Enclosing the natural occupation numbers of H₃CCu

H₃CCu has C–Cu in that order along the threefold axis z, and one H in the yz plane. It has C–H = 1.10 Å, C–Cu = 1.90 Å and ∠HCCu = 109°. Ĥ is the Coulomb Hamiltonian of 8 electrons (30 more are frozen) in 8 orbitals: 8a₁² 5e⁴ 9a₁² of Hartree–Fock (RHF) in def2-TZVP, and the span of their 4 most occupied MP2 natural virtuals. Its rounded integrals define a finite-basis problem, not the continuum one. Energies are in mEh, with totals counted from E(RHF) = −1678.520 Eh. The Fock levels are 8a₁ −490 (88% on Cu), 5e −469 (51% on Cu), 9a₁ −307 (61% on C), 10a₁ 352 (67% on Cu), 6e 988 and 11a₁ 1453. Percentages are uncertified weights of orbitals on sets of like atoms and, below, of vectors in excitations i → a of the RHF determinant (only the largest are listed).

ψ is the lowest of 924 ¹A′ states (in Cs), and n₁ ≥ … ≥ n₈ are the eigenvalues of its spin-summed one-electron density matrix. Given sharp floors L under its energy and β under the next level, bound them from the energies E and occupations of trial states φ: configuration interaction with at most a given number of unpaired electrons, the seniority. Bounds are rounded outwards. Widths are taken from the printed bounds; other table entries, intermediate steps and diagnostics use unrounded values.

As an exception, sums of occupations come from their rounded bounds. The margin (±) from Weyl's inequality is rounded up.

The second ¹A′ level (46% 9a₁ → 10a₁), rounded down, is β = 319. A verified Cholesky factorization of Ĥ − β plus a rank-one term proves that only ψ lies below it (this step needs the whole matrix, and is not timed below). A converged Temple bound gives L ≈ −57.53745. By Eckart, the angle between φ and ψ has sin²θ ≤ (E − L)/(β − L). Half of any orbital's occupation is a probability, sin²α, and no measurement separates two states by more than their angle, so α moves by at most θ. By min–max this holds for each n_k.

Seniority 4 lies 0.23591 above L, so θ ≤ arcsin √(0.23591/376.537) ≈ 0.02504. Its n₅ = 0.0377 has α = 0.1377, so ψ's lies between 2 sin²(0.1377 − θ) and 2 sin²(0.1377 + θ), in [0.025, 0.053]. Its n₄ = 1.9702 has α = 1.4484, so ψ's lies between 2 sin²(1.4484 − θ) and 2 sin²(1.4484 + θ), in [1.956, 1.982]. Weyl's inequality with the trace distance gives only n₅ = 0.0377 ± 0.0501, which does not even prove it positive. The last column divides by the uncertified true n₅ = 0.0379.
φ | dimension | ms to find φ | E − L | θ ≤ | true θ (uncertified) | n₄ of φ | of ψ | n₅ of φ | of ψ | width/n₅
RHF | 1 | <0.1 | 57.5 | 0.402 | 0.18 | 2 | [1.694, 2] | 0 | [0, 0.306] | 8.1
seniority 0 | 70 | 0.4 | 33.7 | 0.304 | 0.13 | 1.9754 | [1.674, 2] | 0.0258 | [0, 0.330] | 8.7
seniority 2 | 390 | 5 | 27.2 | 0.273 | 0.11 | 1.9701 | [1.704, 2] | 0.0327 | [0, 0.304] | 8.0
seniority 4 | 750 | 38 | 0.236 | 0.0251 | 0.0076 | 1.9702 | [1.956, 1.982] | 0.0377 | [0.025, 0.053] | 0.74
seniority 6 | 910 | 76 | 0.0556 | 0.0122 | 0.0036 | 1.9701 | [1.963, 1.976] | 0.0379 | [0.031, 0.045] | 0.37

With seniority 6's θ ≤ 0.0122:
occupation | φ's natural orbital | in φ | α | in ψ
n₁, n₂ | 100% 5e | 1.9928 | 1.5106 | [1.9895, 1.9954]
n₃ | 79% 8a₁ | 1.9817 | 1.4749 | [1.9767, 1.9861]
n₄ | 79% 9a₁ | 1.9701 | 1.4482 | [1.963, 1.976]
n₅ | 96% 10a₁ | 0.0379 | 0.1381 | [0.031, 0.045]
n₆ | 96% 11a₁ | 0.0086 | 0.0656 | [0.0057, 0.0121]
n₇, n₈ | 100% 6e | 0.0081 | 0.0637 | [0.0053, 0.0115]

The weak occupations, from n₅ on, add up to [0.047, 0.081], while 8 less the others gives [0.047, 0.082]. Between 0.02 and 1.98, a common rule for choosing active orbitals, lie n₄ to n₅, and n₃ remains undecided. Lowering L by 0.1 would widen n₅ to [0.027, 0.050], by 1 to [0.014, 0.073] and by 10 to [0, 0.175].

Varying C–Cu, with new orbitals, seniority 6 gives:
C–Cu | E − L | β − L | θ ≤ | n₄ of φ | of ψ | n₅ of φ | of ψ
1.90 Å | 0.0556 | 377 | 0.0122 | 1.9701 (9a₁) | [1.963, 1.976] | 0.0379 (10a₁) | [0.031, 0.045]
2.10 Å | 0.0275 | 339 | 0.00900 | 1.9585 (9a₁) | [1.953, 1.964] | 0.0451 (10a₁) | [0.039, 0.051]
2.30 Å | 0.0125 | 314 | 0.00631 | 1.9411 (9a₁) | [1.9367, 1.9453] | 0.0583 (10a₁) | [0.0541, 0.0626]